Frustrating spins 1/2 on a 9-site fragment of the face-centred cubic lattice

All 9 sites have spin s = 1/2. H = Σ J Sᵢ·Sⱼ over 12 bonds:
J = 2 on 1–5, 2–6, 5–9, 6–9
J = 1 on 1–3, 2–4, 7–9, 8–9
J = x on 3–7, 4–8, 5–7, 6–8
As x rises from 0, bound the first point x* at which the ground state's total spin changes.

Bounds are rounded outwards (lower ones down, upper ones up), and the intercepts and slopes of the states' lines are rounded up. Percentages come from the printed bounds.

Write H = A + xB. For x ≤ 0, Lieb–Mattis applies to the sublattices {1,2,9} and {3…8}, of spins 3×1/2 = 3/2 and 6×1/2 = 3, so S = 3/2. Let E be the lowest energy with S = 3/2, and F that of the other 4 sectors. Certified diagonalization (<0.1 s) gives, at x = 0:
S | multiplets | energy ≥ | slope ⟨B⟩ ≤
1/2 | 42 | −4.745 | 0.250
3/2 | 48 | −5.015 | 0.786
5/2 | 27 | −3.585 | 0.668
7/2 | 8 | −1.220 | 0.896
9/2 | 1 | 2.999 | 1.001

Split B into solvable pieces, with S(…) summing spins:
  S₇·S(3,5) ≥ −(1/2)×(1 + 1) = −1; likewise S₈·S(4,6)
So B ≥ −2×1 = −2. By Weyl, F ≥ −4.745 − 2x while E's state at x = 0 gives E ≤ −5.014 + 0.786x, so x* ≥ 0.269/2.786 ≥ 0.0965.

E and F are concave, so they lie above their chords and below their states' lines ⟨A⟩ + x⟨B⟩. The spin holds while one of E's lines is under F's chords, and has changed once one of F's lines is under E's chords. A coarse scan first finds the spin changed at x = 0.5, so start there.
x = 0.5: E ≥ −4.655 with line −4.965 + 0.622x, and F ≥ −4.937 (S = 1/2) with line −4.417 − 1.037x.
  −5.014 + 0.786x minus F's chord is −0.269 at 0 and 0.316 at 0.5, so x* ≥ 0.5×0.269/0.585 ≥ 0.22.
  −4.417 − 1.037x minus E's chord is 0.598 at 0 and −0.2805 at 0.5, so x* ≤ 0.5×0.598/0.8785 ≤ 0.35.
x = 0.3: E ≥ −4.789 with line −5.001 + 0.709x, and F ≥ −4.817 (S = 1/2) with line −4.672 − 0.48x.
  −5.001 + 0.709x minus F's chord is −0.256 at 0 and 0.0287 at 0.3, so x* ≥ 0.3×0.256/0.2847 ≥ 0.2697.
  −4.672 − 0.48x minus E's chord is 0.343 at 0 and −0.027 at 0.3, so x* ≤ 0.3×0.343/0.37 ≤ 0.2782.
x = 0.275: E ≥ −4.8067 with line −5.0038 + 0.7172x, and F ≥ −4.805 (S = 1/2) with line −4.6751 − 0.4722x.
  [0, 0.275] is safe: at worst, at 0.275, −4.806 < −4.805.
  −5.0038 + 0.7172x minus F's chord is −0.00157 at 0.275 and 0.02836 at 0.3, so x* ≥ 0.275 + 0.025×0.00157/0.02993 ≥ 0.2763.
  −4.6751 − 0.4722x minus E's chord is 0.001745 at 0.275 and −0.02776 at 0.3, so x* ≤ 0.275 + 0.025×0.001745/0.029505 ≤ 0.2765.

So 0.2763 ≤ x* ≤ 0.2765. The width is 0.072% of the lower end, and Weyl's bound reached 35% of that end. To first order in x, S = 1/2 would cross at (−4.745 + 5.015)/(0.786 − 0.25) ≈ 0.504. Classical spins start to cant near 0.255. Further diagonalization finds a ground state with S = 1/2 at x = 0.278, 0.5, 1, 1.5, 2, 3, 5 and 10.